Ground-state energy in 4 dimensions of jellium with the softened repulsion 1/√(r² + 2)

Identical classical particles lie in 4 dimensions at mean density 1, with the pair energy v(r) = 1/√(r² + 2). A uniform neutralizing background removes the k = 0 Fourier component. Bound e₀, the infimum of the energy per particle e over all periodic configurations, with any cell and any number of particles in it.

Bounds are rounded outwards (lower ones down, upper ones up). Gaps come from the printed bounds.

The potential is a mixture of Gaussians, v = ∫ exp(−τr²) dμ with dμ = τ^(−1/2) exp(−2τ) dτ/√π. Each is positive and has a positive transform, so it contributes at least the larger of 0 and [(π/τ)² − 1]/2, before the background is subtracted. So split v at τ = π into the narrow part s and the wide part w, with ŵ(k) = ∫₀^π (π/τ)² exp(−π²k²/τ) dμ. Poisson summation gives
e = b + ½ Σ n s(r) + ½ Σ m ŵ(k),
where n is the mean number of partners at distance r, m ≥ 0 is the Bragg intensity at |k| > 0 (1 for each reciprocal vector of a lattice), and transforms use exp(−2πik·x). Both sums are nonnegative, as in Onsager's argument, so e₀ ≥ b = [−ŝ(0) − w(0)]/2 ≈ (−0.00021873 − 0.70682906)/2, which rounds down to −0.35352390.

Crystals, with both sums taken over all shells and their tails bounded:
crystal | first two r (n) | ½ Σ n s | first two k (m) | ½ Σ m ŵ | e, at most
D₄ | 1.189 (24), 1.682 (24) | 0.0000238 | 1.189 (24), 1.682 (24) | 0.0002873 | −0.3532128
A₄* | 1.094 (10), 1.34 (20) | 0.00002621 | 1.156 (20), 1.636 (30) | 0.00034822 | −0.3531494
A₄ | 1.156 (20), 1.636 (30) | 0.0000260 | 1.094 (10), 1.34 (20) | 0.0003957 | −0.3531022
ℤ⁴ | 1 (8), 1.414 (24) | 0.0000360 | 1 (8), 1.414 (24) | 0.0008389 | −0.3526490

The sums can't both be small. For any radial Schwartz function g, Σ n g(r) − Σ m ĝ(k) = ĝ(0) − g(0), so g ≤ s and ĝ ≥ −ŵ give Cohn and Kumar's bound e₀ ≥ b + [ĝ(0) − g(0)]/2. One shell, the same in r and k, satisfies this identity for every cubic in x = πr² times e⁻ˣ if x² − 6x + 6 = 0 and n = m = eˣ/(x − 1). The larger root is x = 4.732, so r = 1.2273 and n = 30.42. A cubic can thus gain at most (30.42/2)(1.433×10⁻⁶ + 1.545×10⁻⁵), which rounds up to 0.000257. With x = πr² and y = πk², the transform takes x, x², x³ times e⁻ˣ to 2 − y, 6 − 6y + y², 24 − 36y + 12y² − y³ times e⁻ʸ. So
g = (−0.00158 − 0.000193x + 0.000317x² − (4.22×10⁻⁵)x³) e⁻ˣ has
ĝ = (−0.0010768 − 0.0001898y − 0.0001894y² + (4.22×10⁻⁵)y³) e⁻ʸ.
Interval arithmetic proves both inequalities for this pair, which gains 0.0002516: e₀ ≥ −0.353273.

Optimized polynomials, verified in the same way. Gaps are relative to the correlation energy, 0.3532, by which the upper bound undercuts the 0 of uncorrelated particles. The shells (uncertified) are the first with a weight over 0.001 in the relaxed optimum, the cheapest n, m ≥ 0 that obey Poisson's formula to that degree. No configuration need have them.
degree | r (n) | k (m) | lower bound | gap | seconds
3 | 1.227 (30.4) | 1.227 (30.4) | −0.3532672 | 0.015% | 0.07
7 | 1.206 (26.9), 1.938 (101) | 1.206 (26.9), 1.937 (101) | −0.3532375 | 0.0070% | 0.1
11 | 1.204 (26.5), 1.904 (83.1) | 1.205 (26.5), 1.904 (83.1) | −0.3532346 | 0.0062% | 0.1
19 | 1.204 (26.4), 1.891 (76.1) | 1.204 (26.4), 1.891 (76.1) | −0.3532337 | 0.0059% | 0.2
31 | 1.204 (26.4), 1.89 (75.7) | 1.204 (26.4), 1.89 (75.7) | −0.3532337 | 0.0059% | 0.3
So −0.3532337 ≤ e₀ ≤ −0.3532128.

On the D₄ crystal, the slack n (s − g)/2 or m (ŵ + ĝ)/2 of the last g is shared as 3.2% at r = 1.189, 33.7% at r = 1.682, 6.2% at r = 2.06, 7.3% at k = 1.189, 42.1% at k = 1.682, 6.7% at k = 2.06 and 0.8% farther out.

With the g of degree 31, Σ n (s − g) is at most twice the gap of 2.09×10⁻⁵ in any configuration at least as good as the best crystal here. For r ≤ 0.95, s − g ≥ 4.5×10⁻⁵, so a particle averages at most 0.93 partners there, where an ideal gas has 4.0.